Replacing the long-range repulsion in a C₁₂H₁₂ hydrocarbon with one hexagon by a short-range lower bound

The molecule is C₁₂H₁₂, with the SMILES C=CC=Cc1ccc(C=C)cc1. Its 12 carbons, numbered in that order, have one π orbital each, and the 12 bonds are 1–2–…–10, 11–12, 5–12 and 8–11. The Hamiltonian is H = −t Σ hᵢⱼ + U Σ nᵢ↑nᵢ↓ + Σ Vᵢⱼ(nᵢ − 1)(nⱼ − 1), where hᵢⱼ = Σσ (c†ᵢσ cⱼσ + h.c.) hops along a bond. Here t = 2.4 eV and U = 8 eV. The geometry is idealized as flat, with bonds of 1.4 Å, regular rings, radial bonds from the rings and 120° angles in the chains; 1–2–3–4, 2–3–4–5, 3–4–5–6 and 11–8–9–10 are trans. The last sum has each pair of atoms once. At r Å apart, Vᵢⱼ is the screened form U/(2√(1 + 0.6117r²)) rounded to 0.01 eV, which at the shortest distances gives 2.70 eV at 1.40 Å, 1.87 eV at 2.42 Å and 1.66 eV at 2.80 Å.

E₀ is the lowest energy of this finite Pariser–Parr–Pople model with 12 π electrons. How much of the repulsion can a short-range model keep, while staying below it as an operator?

Bounds are rounded outwards (lower ones down, upper ones up), and the uniform repulsion W is rounded down. Errors come from the printed numbers.

Up to one-body terms the repulsion is ½Σᵢⱼ Vᵢⱼnᵢnⱼ, with Vᵢᵢ = U. Some of its rows are:
atom 1: 8.00, 2.70, 1.87, 1.31, 1.02, 0.82, 0.69, 0.68, 0.58, 0.52, 0.78, 0.98
atom 2: 2.70, 8.00, 2.70, 1.87, 1.31, 1.02, 0.82, 0.78, 0.65, 0.58, 0.89, 1.16
atom 3: 1.87, 2.70, 8.00, 2.70, 1.87, 1.31, 1.02, 0.98, 0.78, 0.68, 1.16, 1.66
atom 4: 1.31, 1.87, 2.70, 8.00, 2.70, 1.87, 1.31, 1.16, 0.89, 0.78, 1.31, 1.87
atom 5: 1.02, 1.31, 1.87, 2.70, 8.00, 2.70, 1.87, 1.66, 1.16, 0.98, 1.87, 2.70
atom 6: 0.82, 1.02, 1.31, 1.87, 2.70, 8.00, 2.70, 1.87, 1.31, 1.16, 1.66, 1.87

Put xᵢ = nᵢ − 1, so that Σxᵢ = 0; all eigenvalues below are on such neutral vectors. If V − W is positive semidefinite on them, dropping ½x·(V − W)x can only lower the energy. This is Onsager's argument, and it leaves the repulsion W and a one-body potential. The simpler model's ground state, tried in the full H, also gives an upper bound. A uniform on-site W can be as large as V's least eigenvalue, 4.612 eV, whose charge pattern is (0.01, −0.04, 0.13, −0.21, 0.46, −0.33, 0.35, −0.46, 0.20, −0.09, 0.33, −0.35). With W = 4.61 eV, the dropped term's mean in H's numerical ground state is spread over V's eigenvectors as follows.

eigenvalue v | ⟨x²⟩ along it | ½(v − 4.61)⟨x²⟩
4.612 | 0.6405 | 0.001
4.780 | 0.5326 | 0.045
4.931 | 0.5040 | 0.081
5.080 | 0.4885 | 0.115
5.161 | 0.4617 | 0.127
5.425 | 0.4495 | 0.183
6.051 | 0.2773 | 0.200
6.890 | 0.1585 | 0.181
7.242 | 0.2096 | 0.276
9.053 | 0.0980 | 0.218
11.923 | 0.0456 | 0.167

A small semidefinite program then chooses, for each of three ranges, a W that is positive semidefinite on neutral vectors and makes that mean nearly least, and V − W ⪰ 0 is checked exactly after rounding. The longest-ranged W is not shown. The table has each entry where some W isn't 0.

atom or pair | V | W on-site | W up to one bond
1 | 8.00 | 5.75 | 5.97
2 | 8.00 | 4.52 | 5.56
3 | 8.00 | 4.59 | 5.33
4 | 8.00 | 5.28 | 5.19
5 | 8.00 | 3.88 | 5.15
6 | 8.00 | 5.20 | 5.79
7 | 8.00 | 4.49 | 5.80
8 | 8.00 | 4.17 | 5.17
9 | 8.00 | 4.74 | 5.72
10 | 8.00 | 5.47 | 6.35
11 | 8.00 | 4.94 | 5.76
12 | 8.00 | 4.74 | 5.89
1–2 | 2.70 | 0 | 0.61
2–3 | 2.70 | 0 | 0.37
3–4 | 2.70 | 0 | 0.30
4–5 | 2.70 | 0 | 0.30
5–6 | 2.70 | 0 | 0.44
5–12 | 2.70 | 0 | 0.48
6–7 | 2.70 | 0 | 0.82
7–8 | 2.70 | 0 | 0.44
8–9 | 2.70 | 0 | 0.38
8–11 | 2.70 | 0 | 0.44
9–10 | 2.70 | 0 | 0.87
11–12 | 2.70 | 0 | 0.86

Each interacting model's energy is certified by Barta's inequality in Lieb's cone of spin-reflection-positive states, in about 7.6 s. The best determinant found, which breaks spin symmetry with |n↑ − n↓| up to 0.62, gives −20.860 eV, which is 2.560 eV above the last row's upper bound. Errors are measured from that bound, as shares of this correlation energy.

W | largest eigenvalue of V − W | dropped term's mean in H's state | Σ⟨nᵢ↑nᵢ↓⟩ in the simpler model | E₀ ≥ | E₀ ≤ | lower bound's error
none (Hartree) | 11.92 | 10.503 | 3.00 | −36.885 | −20.450 | 526%
uniform on-site | 7.31 | 1.594 | 2.10 | −25.136 | −23.282 | 67%
on-site | 7.11 | 1.288 | 2.05 | −24.806 | −23.310 | 54%
up to one bond | 5.48 | 0.616 | 2.00 | −24.064 | −23.389 | 25%
up to two bonds | 3.78 | 0.285 | 1.96 | −23.714 | −23.411 | 11%
all of V | 0.00 | 0.000 | 1.93 | −23.421 | −23.420 | –

Cutting V off in the fluctuations x, while keeping the one-body potential, isn't safe. Taking U alone or U and the bonds' Vᵢⱼ as W leaves least eigenvalues of −3.39 and −4.06 eV in V − W, and gives energies of about −19.074 and −23.279 eV, both above E₀.